Ground-state phase diagram of the Ising model on the chain

The infinite chain has a site at every integer x, and R is the distance between two sites. Each site has a spin σ = ±1, and H = Σ J σᵢσⱼ, counting each pair once, with couplings labelled by symmetry class.

class | R² | example | pairs per site
1 | 1 | 0 to 1 | 1
3 | 9 | 0 to 3 | 1
5 | 25 | −4 to 1 | 1

Bound the ground-state energy per site, E₀, for all real J₁, J₃ and J₅.

With spatial averages C = ⟨σᵢσⱼ⟩, the energy per site is E = J₁C₁ + J₃C₃ + J₅C₅. An inequality that holds in every state of a small cluster can be averaged over all the cluster's symmetry images. That makes it a linear constraint on these moments in any configuration, periodic or not. Below, a, b, c, … are the values on a cluster's sites, in order, and brackets give the classes of their pairs.

On the straight row a at 2, b at 1, c at 0, d at −1 [ab, bc, cd in class 1; da in 3], one of a = b, b = c, c = d, d ≠ a must fail. Their failure rates obey 3(1 − C₁)/2 + (1 + C₃)/2 ≥ 1, or L₁ = 2 − 3C₁ + C₃ ≥ 0.
On the straight row a at 0, b at 1, c at 2, d at −3 [ab, bc in 1; da in 3; cd in 5], one of a = b, b = c, c = d, d ≠ a must fail. Their failure rates obey 2(1 − C₁)/2 + (1 − C₅)/2 + (1 + C₃)/2 ≥ 1, or L₂ = 2 − 2C₁ + C₃ − C₅ ≥ 0.
On the straight row a at 2, b at 3, c at 0, d at −3 [ab in 1; bc, cd in 3; da in 5], one of a = b, b = c, c = d, d ≠ a must fail. Their failure rates obey (1 − C₁)/2 + 2(1 − C₃)/2 + (1 + C₅)/2 ≥ 1, or L₃ = 2 − C₁ − 2C₃ + C₅ ≥ 0.
On the straight row a at 1, b at 0, c at 3, d at −2 [ab in 1; bc, da in 3; cd in 5], one of a = b, b ≠ c, c ≠ d, d ≠ a must fail. Their failure rates obey (1 − C₁)/2 + 2(1 + C₃)/2 + (1 + C₅)/2 ≥ 1, or L₄ = 2 − C₁ + 2C₃ + C₅ ≥ 0.
On the straight row a at 1, b at −2, c at 3, d at 0 [da in 1; ab, cd in 3; bc in 5], one of a = b, b = c, c = d, d ≠ a must fail. Their failure rates obey 2(1 − C₃)/2 + (1 − C₅)/2 + (1 + C₁)/2 ≥ 1, or L₅ = 2 + C₁ − 2C₃ − C₅ ≥ 0.
On the straight row a at 2, b at −3, c at 0, d at 3 [da in 1; bc, cd in 3; ab in 5], one of a = b, b ≠ c, c ≠ d, d ≠ a must fail. Their failure rates obey (1 − C₅)/2 + 2(1 + C₃)/2 + (1 + C₁)/2 ≥ 1, or L₆ = 2 + C₁ + 2C₃ − C₅ ≥ 0.
On the straight row a at 0, b at −3, c at 2, d at 1 [cd, da in 1; ab in 3; bc in 5], one of a = b, b ≠ c, c ≠ d, d ≠ a must fail. Their failure rates obey (1 − C₃)/2 + (1 + C₅)/2 + 2(1 + C₁)/2 ≥ 1, or L₇ = 2 + 2C₁ − C₃ + C₅ ≥ 0.
On the straight row a at 2, b at −1, c at 0, d at 1 [bc, cd, da in 1; ab in 3], one of a = b, b ≠ c, c ≠ d, d ≠ a must fail. Their failure rates obey (1 − C₃)/2 + 3(1 + C₁)/2 ≥ 1, or L₈ = 2 + 3C₁ − C₃ ≥ 0.
On the straight row a at −2, b at −1, c at 0, d at 1, e at 2, f at 3, add these lines, whose means follow the arrows:
  −(ab + bc + cd + de + ef) → −5C₁
  −be − 2(ad + cf) → −5C₃
  4af → 4C₅
  bd + ce − (ac + df) → 0, in a further class 2, with R² = 4
Over 2⁶ states the least sum is −6, so L₉ = 6 − 5C₁ − 5C₃ + 4C₅ ≥ 0.
On the sites of L₉, add:
  ab + bc + cd + de + ef → 5C₁
  2(ad + cf) + be → 5C₃
  −4af → −4C₅
  bd + ce − (ac + df) → 0, in class 2
Over 2⁶ states the least sum is −6, so L₁₀ = 6 + 5C₁ + 5C₃ − 4C₅ ≥ 0.

These, with the obvious 1 + C₅ ≥ 0 and 1 − C₅ ≥ 0, enclose a polytope with 8 vertices. As E is linear, its least value at a vertex bounds E₀ from below.

vertex | k with Lₖ = 0 | C₁ | C₃ | C₅ | E
I | 1, 2, 3, 5, 9 | 1 | 1 | 1 | J₁ + J₃ + J₅
II | 4, 6, 7, 8, 10 | −1 | −1 | −1 | −J₁ − J₃ − J₅
III | 3, 5, 7, 8 | −1/3 | 1 | −1/3 | (3J₃ − J₁ − J₅)/3
IV | 2, 6, 10 | 1/5 | −3/5 | 1 | (J₁ − 3J₃ + 5J₅)/5
V | 5, 8, 10 | −3/5 | 1/5 | 1 | (J₃ + 5J₅ − 3J₁)/5
VI | 1, 2, 4, 6 | 1/3 | −1 | 1/3 | (J₁ − 3J₃ + J₅)/3
VII | 1, 4, 9 | 3/5 | −1/5 | −1 | (3J₁ − J₃ − 5J₅)/5
VIII | 3, 7, 9 | −1/5 | 3/5 | −1 | (3J₃ − J₁ − 5J₅)/5

Periodic structures realize these:
I: σ = +1 everywhere.
II: σ = −1 only where x ≡ 0 mod 2 (2-site cell).
III: σ = +1 only where x ≡ 0 mod 3 (3-site cell).
IV: σ = +1 only where x ≡ 0, 1 mod 5 (5-site cell).
V: σ = +1 only where x ≡ 0, 2 mod 5 (5-site cell).
VI: σ = −1 only where x ≡ 0, 1, 2 mod 6 (6-site cell).
VII: σ = −1 only where x ≡ 0, 1, 2, 3, 4 mod 10 (10-site cell).
VIII: σ = −1 only where x ≡ 0, 1, 3, 4, 7 mod 10 (10-site cell).

As all 8 are realized, the bound is always exact. A realized vertex is a ground state wherever no adjacent vertex (in brackets) is lower, for example:
II: J₁ + 3J₃ + J₅ ≥ 0 (III), 3J₁ + J₃ + 5J₅ ≥ 0 (IV), J₁ + 3J₃ + 5J₅ ≥ 0 (V), J₁ + J₅ ≥ 0 (VI), 2J₁ + J₃ ≥ 0 (VII), J₁ + 2J₃ ≥ 0 (VIII).
III: J₁ + J₅ ≥ 0 (I), J₁ + 3J₃ + J₅ ≤ 0 (II), 5J₅ ≥ J₁ + 3J₃ (V), J₁ ≥ 3J₃ + 5J₅ (VIII).
IV: J₁ + 2J₃ ≥ 0 (I), 3J₁ + J₃ + 5J₅ ≤ 0 (II), J₃ ≥ J₁ (V), J₁ ≥ 3J₃ + 5J₅ (VI).
V: 2J₁ + J₃ ≥ 0 (I), J₁ + 3J₃ + 5J₅ ≤ 0 (II), J₁ + 3J₃ ≥ 5J₅ (III), J₁ ≥ J₃ (IV).
VI: J₁ + 3J₃ + J₅ ≥ 0 (I), J₁ + J₅ ≤ 0 (II), 3J₃ + 5J₅ ≥ J₁ (IV), J₁ + 3J₃ ≥ 5J₅ (VII).
VII: J₁ + 3J₃ + 5J₅ ≥ 0 (I), 2J₁ + J₃ ≤ 0 (II), 5J₅ ≥ J₁ + 3J₃ (VI), J₃ ≥ J₁ (VIII).
VIII: 3J₁ + J₃ + 5J₅ ≥ 0 (I), J₁ + 2J₃ ≤ 0 (II), 3J₃ + 5J₅ ≥ J₁ (III), J₁ ≥ J₃ (VII).

The last table starts from the box in which each moment has its own range, and admits the Lₖ by cluster size. It counts the region's vertices and those that a structure realizes. The searches whose results were kept took 0.06 s, with candidate clusters and inequalities already listed.

inequalities | vertices | realized | relative volume
none | 8 | 2 | 2.34
up to 4 sites | 10 | 8 | 1.07
up to 6 sites | 8 | 8 | 1.00